Temple and Schur bounds for Cu₃Fe as a butterfly

Sites 1, 2, 4 are Cu²⁺ (s = 1/2); site 3 is Fe³⁺ (s = 5/2). H = Σ J Sᵢ·Sⱼ over 5 bonds (model values, cm⁻¹):
J = 100 on 1–2
J = 60 on 1–3
J = 50 on 2–3
J = 20 on 1–4
J = 18 on 2–4
Bound E(S), the lowest energy of total spin S, and find the ground state's spin.

Bounds are rounded outwards (lower ones down, upper ones up), and the terms of Schur's sum are rounded up. Errors and differences come from the printed numbers.

With S(…) summing spins, H is H₀ = 50 S₂·S₃ + 60 S₁·S(2,3) plus V = 40 S₁·S₂ + 20 S₁·S₄ + 18 S₂·S₄. If S(2,3) and S(1,2,3) have spins a and b, H₀ has Kambe's levels ε = −5 a(a+1) + 30 b(b+1) − 260. Piece by piece,
  2 S₁·S(2,4) ≥ −2×(1/2)×(1 + 1) = −2
  9 S(1,2,4)² ≥ 9×(1/2)×(3/2) = 6.75
  20 S₁·S₂ ≥ −20×(1/2)×(1/2 + 1) = −15
Pairs in several pieces get their full J: 20 + 18 + 2 = 40 on 1–2; 18 + 2 = 20 on 1–4. Subtract the squares' s(s+1) terms, 27×0.75 = 20.25. So V ≥ −2 + 6.75 − 15 − 20.25 = −30.5.

By Weyl, a sector's nth level is at least its nth ε − 30.5; ρ is this bound for n = 2. Its first Kambe state has ⟨H⟩ = η ≥ E, where each bond of V adds J × projection factors × the dot product of the groups it joins. V's squared elements w to other states follow from 6j symbols, and only nonzero ones are listed. Temple gives E ≥ η − Σw/(ρ − η) if η < ρ. The Schur complement gives E ≥ L if L < ρ and Σ w/(ε − 30.5 − L) ≤ η − L.

S = 2, 3 multiplets: (a, b) = (2, 3/2) at ε = −177.5, (3, 5/2) at −57.5, (2, 5/2) at −27.5.
  η = −177.5 + 40×(−1/6)×(−3/2) + 20×(−1/5)×(3/4) + 18×(−1/5)×(3/4) = −173.2, and ρ = −88.
  To (3, 5/2) at −57.5: w = 18²×7/30 = 75.6
  To (2, 5/2) at −27.5: w = (6×20 + 18)²×1/150 = 126.96
  Temple: E ≥ −173.2 − 202.56/85.2 ≥ −175.58.
  Schur: L = −175.16 works, as 75.6/87.16 + 126.96/117.16 ≤ 0.868 + 1.084 = 1.952 ≤ 1.96.

S = 1, 1 multiplet: (a, b) = (2, 3/2) at ε = −177.5.
  η = −177.5 + 40×(−1/6)×(−3/2) + 20×(−1/5)×(−5/4) + 18×(−1/5)×(−5/4) = −158, which is E.

Diagonalization certifies −174.642 ≤ E(2) ≤ −174.641. Errors from that upper end, relative to η − E ≈ −173.2 + 174.641 = 1.441, with Schur and Ritz keeping the lowest Kambe states exactly:
  Weyl: ≥ −208 (2315%)
  Temple: ≥ −175.58 (65%)
  1 state: ≥ −175.16 (36%), ≤ −173.2 (100%)
  2 states: ≥ −174.78 (9.6%), ≤ −173.94 (49%)

For other spins Weyl gives E(3) ≥ −88 from (3, 5/2), E(4) ≥ 122 from (3, 7/2). So S = 2 is lowest, by between −158 + 174.641 = 16.641 and −158 + 174.642 = 16.642 cm⁻¹.